How much charge puts AlH¹³⁺'s 1sσ level at −78.125?

An electron in ℝ³ has H = −½Δ − λ(13/r_A + 1/r_B) in atomic units, with A and B fixed 0.08 apart. 1sσ is the lowest level with axial angular momentum 0. We enclose the coupling λ at which its energy is −78.125.

Bounds are rounded outwards (lower ones down, upper ones up), and the denominator ⟨P·WP⟩ is rounded down. Gaps come from the printed bounds.

Put ξ = (r_A+r_B)/0.08, η = (r_B−r_A)/0.08 and ψ = e^(−0.5ξ)P(ξ,η). Times 2r_Ar_B, the equation becomes LP = λWP, with W = 1.12ξ + 0.96η ≥ 0.16 and
LP = −(ξ²−1)(P_ξξ − P_ξ) − 2ξ(P_ξ − 0.5P) − (1−η²)(P_ηη − 0.25P) + 2ηP_η.
L is symmetric for the weight e^(−ξ), under which ξ and η are independent, with ⟨ξ⟩ = 2, ⟨ξ²⟩ = 5, ⟨η²⟩ = 1/3, ⟨η⁴⟩ = 1/5, ⟨η⁶⟩ = 1/7, ⟨η⁸⟩ = 1/9 and ⟨η¹⁰⟩ = 1/11.

λ is the lowest eigenvalue of this problem, and Temple's bound needs a floor ρ under the second. The values of 1/λ are the eigenvalues of the attraction relative to −½Δ + 78.125. For one charge Z they are (2/25)Z times 1 (once), 1/2, 1/3, …, from hydrogen's levels at m = 0. By Weyl's inequality, the sum's second is at most A's second plus B's first. So 1/λ₂ ≤ (26/25)(1/2) + (2/25)(1), and ρ = 5/3 will do. Adding the two top ones already gives λ ≥ 25/28.

L acts as
L(1) = 0.25 + ξ − 0.25η²,
L(η) = 2.25η + ξη − 0.25η³,
L(η²) = −2 + 6.25η² + ξη² − 0.25η⁴,
L(η³) = −6η + 12.25η³ + ξη³ − 0.25η⁵,
so P = 46 + 20η + 5η² + η³ has LP = 1.5 + 46ξ + 39η + 20ξη + 19.75η² + 5ξη² + 7.25η³ + ξη³ − 1.25η⁴ − 0.25η⁵ and WP = 51.52ξ + 44.16η + 22.4ξη + 19.2η² + 5.6ξη² + 4.8η³ + 1.12ξη³ + 0.96η⁴.
Then ⟨P·LP⟩/⟨P·WP⟩ ≈ 5510.403/6057.648, the mean, is between 0.90966 and 0.90967, so λ ≤ 0.90967. The residual f = LP − 0.91WP is
1.5 − 0.8832ξ − 1.1856η − 0.384ξη + 2.278η² − 0.096ξη² + 2.882η³ − 0.0192ξη³ − 2.1236η⁴ − 0.25η⁵.
Averaged over η, f² is about 3.629 − 3.483ξ + 0.8906ξ², and its exact coefficients give ⟨f²⟩ ≤ 1.12. The variance is at most ⟨f²/W⟩/⟨P·WP⟩, and W ≥ 0.16 puts that under 1.12/(0.16×6057.648) ≤ 0.00116. Temple's bound, mean − variance/(ρ − mean), is λ ≥ 0.90966 − 0.00116/(5/3 − 0.90967) ≥ 0.9081.

Goerisch's device recovers what W ≥ 0.16 wastes: for any polynomial w, ⟨f²/W⟩ ≤ 2⟨fw⟩ − ⟨Ww²⟩ + ⟨(f−Ww)²⟩/0.16. From 7.00 at w = 0, the best w of degrees (0,1) in ξ and η gives 5.65 (λ ≥ 0.90842), (1,2) gives 2.47 (λ ≥ 0.90912), (1,4) gives 1.73 (λ ≥ 0.90928), (2,6) gives 0.950 (λ ≥ 0.90945) and (4,8) gives 0.589 (λ ≥ 0.90953).

At w = 0, dropping any term but the 46 from 46 + 20η + 5η² + η³ leaves only λ ≤ 0.965 without 20η, [0.791, 0.912] without 5η² and [0.9044, 0.9098] without η³.

Lehmann's method maximizes Temple's bound over all P of given degrees in ξ and η, still with ρ = 5/3. The small w has the same degrees as P, and the large w, which the gap refers to, one more in ξ and two more in η. Each row raises whichever degree turns out to help more.
degrees | λ ≥ (small w) | λ ≥ (large w) | λ ≤ | gap/λ | time
(0,0) | none | 0.736 | 0.968 | 26% | 1 ms
(0,1) | 0.835 | 0.898 | 0.912 | 1.5% | 2 ms
(0,2) | 0.90652 | 0.90902 | 0.90969 | 0.074% | 3 ms
(0,3) | 0.90870 | 0.90939 | 0.90966 | 0.030% | 4 ms
(1,3) | 0.909418 | 0.909551 | 0.909621 | 0.0077% | 10 ms
(2,3) | 0.909552 | 0.909594 | 0.909617 | 0.0025% | 20 ms
(3,3) | 0.9095879 | 0.9096070 | 0.9096165 | 0.0010% | 40 ms
(4,3) | 0.9095983 | 0.9096112 | 0.9096164 | 0.00057% | 60 ms
(4,4) | 0.9096107 | 0.9096137 | 0.9096162 | 0.00027% | 0.1 s

By scaling, charges 13 and 1 at the distance 0.08λ have the energy (−78.125)/λ². By the virial theorem, distance times energy falls as they part, so AlH¹³⁺ at 0.08 has 1sσ below (−78.125)/0.909617 ≤ −85.88.